Contact forces on a line: energy bounds for ABCD with masses 4 : 1 : 1 : 4

Particles on a continuous line, at zero total momentum, have H = Σpᵢ²/2mᵢ − Σgᵢⱼ δ(xᵢ − xⱼ), with ħ = 1, masses m_A = 4, m_B = 1, m_C = 1 and m_D = 4, and couplings g_AB = 3, g_AC = 4, g_AD = 1, g_BC = 2, g_BD = −1 and g_CD = 2. Bound the bottom E of the spectrum of ABCD, and test its stability.

Bounds given as decimals are rounded outwards (lower ones down, upper ones up), and decimal values of ε down. Percentages come from the printed numbers.

Pairs. If the kinetic energy is shared out as Σaᵢⱼpᵢⱼ², with pᵢⱼ conjugate to xᵢ − xⱼ, each attractive pair contributes at least −g²/4a. With μ the reduced mass, the naive a = 1/(6μ) drops the pairs' overall motion, and Hall and Post's a = (mᵢ + mⱼ)/(2μΣm) does not. Their optimized version also mixes spectators' momenta into each pᵢⱼ (particles are numbered alphabetically). Percentages are gaps to the best upper bound, relative to its size.
The attractive pairs AB, AC, AD, BC and CD get a = (5/24, 5/24, 1/12, 1/3, 5/24) and E ≥ −54/5 − 96/5 − 3 − 3 − 24/5 = −204/5 (135%), or a = (5/16, 5/16, 1/5, 1/5, 5/16) and E ≥ −36/5 − 64/5 − 5/4 − 5 − 16/5 = −589/20 (70%). With p₁₂ = (p₁ − p₂)/2 + (63/188)p₃ + (65/188)p₄, p₁₃ = (p₁ − p₃)/2 + (15/61)p₂ + (12/61)p₄, p₁₄ = (p₁ − p₄)/2 + (33/124)p₂ + (25/124)p₃, p₂₃ = (p₂ − p₃)/2 − (33/248)p₁ − (41/248)p₄ and p₃₄ = (p₃ − p₄)/2 + (1/172)p₁ + (3/172)p₂, the shares can be a = (0.44619, 0.48370, 0.11973, 0.35085, 0.29178), rounded down, and E ≥ −21.68 (25%).

Orderings. Cut space into the orderings of the particles, and split each contact's g into shares y and y′ for the two orderings that meet there. In one ordering, give the particles numbers u that step up by y from left to right. Completing the squares |∂ᵢΨ + 2mᵢuᵢΨ|², with Σmu shifted to 0, absorbs those shares and leaves the energy ε = −2[Σmu² − (Σmu)²/Σm], so E ≥ min ε. One choice is y = g/2. Another is Barta's, 2mᵢuᵢ = −∂ᵢ ln ψ for ψ = exp(−Σκᵢⱼ|xᵢ − xⱼ|) with κ = μg, and then ε is ψ's local energy. Mirror images are counted together.
Here κ = 12/5 (AB), 16/5 (AC), 2 (AD), 1 (BC), −4/5 (BD) and 8/5 (CD).
ordering | ε for y = g/2 | 2mu from ψ | its ε
ABCD | −251/5 | −38/5, 11/5, 13/5, 14/5 | −14
ABDC | −37/4 | −38/5, 11/5, −2/5, 29/5 | −662/25
ACBD | −31 | −38/5, 3/5, 21/5, 14/5 | −86/5
ACDB | −761/20 | −38/5, 3/5, 22/5, 13/5 | −66/5
ADBC | −11/5 | −38/5, 6/5, 3/5, 29/5 | −122/5
ADCB | −59/5 | −38/5, 6/5, 19/5, 13/5 | −18
BACD | −213/4 | −13/5, −14/5, 13/5, 14/5 | −218/25
BADC | −51/5 | −13/5, −14/5, −2/5, 29/5 | −106/5
BCAD | −131/5 | −13/5, −19/5, 18/5, 14/5 | −66/5
BDAC | −10 | −13/5, −22/5, 6/5, 29/5 | −114/5
CABD | −361/20 | −29/5, −6/5, 21/5, 14/5 | −134/5
CBAD | −91/5 | −29/5, −3/5, 18/5, 14/5 | −98/5
Halving is limited by BACD, where u = (0, 3/2, 7/2, 9/2) and E ≥ −2[409/4 − (55/2)²/10] = −213/4 (207%). Barta's choice is limited by CABD, and gives E ≥ −134/5 (55%).

Best shares. Maximizing min ε, with y + y′ ≥ g at each contact, is a convex problem, whose solution is rounded here. The last column compares its multipliers with the orderings' probabilities in the best one-term trial state, each rounded so that they add up to 1.
ordering | y | ε | probability
ABCD | 1.5, 0.8, −0.42 | −17.73 | 0.048 / 0.060
ABDC | 1.79, −1.1, 2.42 | −17.83 | 0.062 / 0.045
ACBD | 1.77, 1.2, −1.65 | −17.77 | 0.062 / 0.053
ACDB | 1.59, 0.22, 0.65 | −17.88 | 0.060 / 0.065
ADBC | 0.97, 0.1, 2.2 | −17.69 | 0.046 / 0.042
ADCB | 0.9, 1.78, −0.2 | −17.80 | 0.071 / 0.069
BACD | 1.5, 1.75, −0.48 | −17.85 | 0.108 / 0.149
BADC | 1.21, 0.32, 2.48 | −17.79 | 0.126 / 0.111
BCAD | 0.1, 2.25, 0.1 | −17.73 | 0.119 / 0.140
BDAC | 0.5, 0.68, 2.41 | −17.66 | 0.105 / 0.099
CABD | 2.23, 1.86, −1.5 | −17.68 | 0.106 / 0.081
CBAD | 1.9, 1.14, 0.03 | −17.80 | 0.087 / 0.086
So E ≥ −17.88, and with six decimals in y, E ≥ −17.76 (2.4%, 0.1 s).

Upper bounds. The state exp(−Σ c × gap between neighbours) is continuous if each rate c depends only on the two groups that the gap separates, and an ordering then has weight Π1/c, as does its mirror image.
Barta's ψ has c = 38/5 (A|BCD), 13/5 (B|ACD), 29/5 (C|ABD), 14/5 (D|ABC), 27/5 (AB|CD), 7 (AC|BD) and 32/5 (AD|BC), and the weighted mean of its ε gives E ≤ −16.57. Rates (7.9, 3.2, 5.2, 3.9, 6.3, 7.1, 6.7) give −17.16, and a sum of six such terms gives −17.34 (4.1 s).

Result. The same method bounds the fragments, whose energies are the break-up thresholds. For the whole cluster, −17.76 ≤ E ≤ −17.34. The thresholds obey E(ABC) ≥ −13.65, E(ACD) ≥ −11.71, E(BD) + E(AC) ≥ −6.40 and E(CD) + E(AB) ≥ −5.20, and the rest are no lower than the last, so ABCD is stable by at least 3.6.